A waveguide of width 4 with one bulge

x | 0 | 2 | 8 | 14 | 20
ceiling | 4 | 5 | 5 | 6 | 5
floor | 0 | 1 | 2 | 0 | 1

Two hard walls run straight between these heights, and level beyond them. Bound the eigenvalues λₙ of −∇² below the continuum.

Bounds are rounded outwards (lower ones down, upper ones up), and all levels with the potential V are rounded down. Gaps and percentages come from the printed numbers, and those over 300% keep two significant digits.

The continuum's edge is π²/16 = 0.6168503. A cross-section of width w costs at least V = π²/w², so the lowest level of −f″ + Vf is a lower bound. Trial states f(x) times the local transverse ground state instead see W = V + (π²(a² + ab + b²)/3 + (a − b)²/4)/w², where a and b are the floor's and ceiling's slopes. So every level of −f″ + Wf is an upper bound (Born–Huang).

x | w | a, b | Ww²
0 to 2 | 4 | 1/2, 1/2 | 5π²/4 = 12.34
2 to 8 | 4 to 3 | 1/6, 0 | 109π²/108 + 1/144 = 9.968
8 to 14 | 3 to 6 | −1/3, 1/6 | 37π²/36 + 1/16 = 10.21
14 to 20 | 6 to 4 | 1/6, −1/6 | 109π²/108 + 1/36 = 9.989

At the energy edge − κ², the solution that decays on the left starts with f′/f = κ. By Sturm, a level lies lower exactly if f has a node or ends with f′/f < −κ. In unit steps, integrate with each step's least V at κ = 0.48, and with its largest W at κ = 0.4. The integration carries unrounded values.

to x | w there | least V | f′/f | largest W | f′/f
1 | 4 | 0.617 | 0.480 | 0.771 | 0.503
2 | 4 | 0.617 | 0.480 | 0.771 | 0.541
3 | 23/6 | 0.617 | 0.480 | 0.678 | 0.497
4 | 11/3 | 0.672 | 0.515 | 0.741 | 0.521
5 | 7/2 | 0.734 | 0.566 | 0.814 | 0.573
6 | 10/3 | 0.806 | 0.624 | 0.897 | 0.638
7 | 19/6 | 0.888 | 0.687 | 0.994 | 0.710
8 | 3 | 0.984 | 0.754 | 1.108 | 0.786
9 | 7/2 | 0.806 | 0.675 | 1.134 | 0.816
10 | 4 | 0.617 | 0.546 | 0.833 | 0.667
11 | 9/2 | 0.487 | 0.421 | 0.638 | 0.514
12 | 5 | 0.395 | 0.303 | 0.504 | 0.372
13 | 11/2 | 0.326 | 0.184 | 0.408 | 0.234
14 | 6 | 0.274 | 0.057 | 0.337 | 0.088
15 | 17/3 | 0.274 | −0.057 | 0.311 | −0.060
16 | 16/3 | 0.307 | −0.146 | 0.351 | −0.180
17 | 5 | 0.347 | −0.219 | 0.400 | −0.292
18 | 14/3 | 0.395 | −0.269 | 0.459 | −0.411
19 | 13/3 | 0.453 | −0.277 | 0.532 | −0.563
20 | 4 | 0.526 | −0.196 | 0.624 | −0.867

The first ends above −0.48 with no node, so no level is below 0.3864. The second ends below −0.4, so λ₁ ≤ 0.4569. These and finer steps give these levels, where with V only the first is a bound:

step | levels with V | with W
1 | 0.3906, 0.5898 | 0.4533
1/4 | 0.4085, 0.60882 | 0.4296
1/32 | 0.4143, 0.61315 | 0.4234, 0.616725

Cutting off a lead 1.5 widths down with a Robin wall of coefficient κ leaves a tail that costs at least its threshold minus κ². So λₙ is at least the smaller of that and the cut region's n-th level, which finite elements bound by Lehmann–Goerisch. The same functions, with tails that decay at the rate κ, give upper bounds. Binding is the edge minus the upper bound.

n | κ | lower | upper | binding/edge | gap/binding
1 | 0.4422 | 0.421213 | 0.421214 | 31.7% | 0.00051%
2 | 0.02363 | 0.6162903 | 0.6162914 | 0.091% | 0.20%

Neumann cuts at x = 0 and 20 leave level 3 at or above 0.7489, so exactly two levels lie below the edge. Of the binding energies of the first two, in steps of 1/32, V gives 104% and 660%, and W gives 99% and 22%.